A biaxial molecular magnet of spin 9/2 in a field along its hard axis: bounds from sums of squares

A giant spin has the anisotropy D S_z² + E′(S_x² − S_y²), with D = −1 and E′ = 0.3, so that z is its easy axis and x its hard one. The Zeeman field is (8, 0, 0). On the 10 states of S = 9/2, with [S_x, S_y] = iS_z,
H = 0.3 S_x² − 0.3 S_y² − S_z² − 8 S_x.
Bound the lowest eigenvalue E.

Bounds are rounded outwards (lower ones down, upper ones up). Gaps and percentages come from the printed numbers, unless stated otherwise.

A coherent state along the unit vector n has ⟨S_x²⟩ = 18 n_x² + 2.25, so ⟨H⟩ = 5.4 n_x² − 5.4 n_y² − 18 n_z² − 36 n_x − 2.25. At n = (√0.5904, 0, 0.64), E ≤ −34.096. At the unrounded minimum the curvatures of ⟨H⟩/S are 4.246 and 5.600, so harmonic fluctuations would lower its −34.0962 by (√5.600 − √4.246)²/4, to −34.1196 (uncertified). With m the projection on the unrounded best n, the states m = 7/2 and 5/2 lie 4.92 and 10.2 above m = 9/2, and |⟨9/2|H|5/2⟩| ≈ 0.508. Mixing m ≥ 5/2 gives E ≤ −34.1252 and m ≥ 1/2 gives E ≤ −34.1477.

Berezin–Lieb. H is an integral over coherent-state projectors, which resolve the identity, of a function found by S_x → 5.5 n_x and S_x² → 5.5·6 n_x² − 2.75. So E is at least that function's minimum on the sphere. The function is 9.9 n_x² − 9.9 n_y² − 33 n_z² − 44 n_x + 2.75. Adding 33 (n² − 1) and completing squares, E ≥ 2.75 − 33 − 22²/42.9 ≥ −41.533.

Real squares. Adding 1 times the Casimir S_x² + S_y² + S_z² = 24.75 gives H + 24.75 = 1.3 S_x² + 0.7 S_y² − 8 S_x. Completing each square, E ≥ −24.75 − 4²/1.3 ≥ −37.058. Equality would need the sharp values S_x ≈ 3.08 and S_y = 0, against ΔS_y ΔS_z ≥ |⟨S_x⟩|/2 ≈ 1.54.

Complex squares are positive too, and bring in the commutators:
A = 1.307 S_x − 3.965, A†A = 1.708249 S_x² − 10.36451 S_x + 15.721225,
B = 0.007 S_z − 0.07 iS_y, B†B = 0.0049 S_y² + 0.000049 S_z² − 0.00049 S_x.
With 1.007 times the Casimir,
H + 24.92325 = 1.307 S_x² + 0.707 S_y² + 0.007 S_z² − 8 S_x = A†A/1.307 + B†B/0.007 + r S_y² − 3.965²/1.307,
where r = 0.707 − 0.07²/0.007 ≈ 0.0070 > 0. So E ≥ −24.92325 − 3.965²/1.307 ≥ −36.952.

Diagonalization gives E ≤ −34.301102, which is about 0.205 below the best coherent state's −34.0962. Gaps are shares of that 0.205. The ground state's unrounded moments give ⟨A†A/1.307⟩ ≈ 2.2, ⟨B†B/0.007⟩ ≈ 0.45 and ⟨r S_y²⟩ ≈ 0.0065. The harmonic estimate is too high by 89%. The best sums of squares of polynomials of degree d in the spin give these bounds, beside the (uncertified) moments of their dual solutions. Each row has its own certificate, which isn't printed, so d = 1 can beat the rounded squares above.
d | operators | E ≥ | gap | ⟨S_x²⟩ | ⟨S_y²⟩ | ⟨S_z²⟩ | ⟨S_x⟩ | time
1 | 4 | −36.950662 | 1292% | 9.21 | 0.15 | 15.39 | 3.03 | 20 ms
2 | 9 | −34.306088 | 2.4% | 15.31 | 0.92 | 8.52 | 3.76 | 60 ms
3 | 16 | −34.301112 | 0.0049% | 15.33 | 0.93 | 8.49 | 3.77 | 0.1 s
exact | – | −34.301103 | – | 15.33 | 0.93 | 8.49 | 3.77 | –

For other spins, with the linear terms multiplied by S/4.5, the energy, that scale and each method's gap are below. The row S = 9/2 uses the figures above, and the others unrounded ones.
S | E ≤ | scale | Berezin–Lieb | real squares | d = 1 | d = 2
2 | −7.422 | 0.181 | 2020% | 556% | 514% | ≤0.01%
9/2 | −34.301 | 0.205 | 3528% | 1345% | 1292% | 2.4%
9 | −133.164 | 0.0378 | 36307% | 16051% | 15716% | 113%
18 | −526.556 | 0.00683 | 385559% | 181177% | 179141% | 379%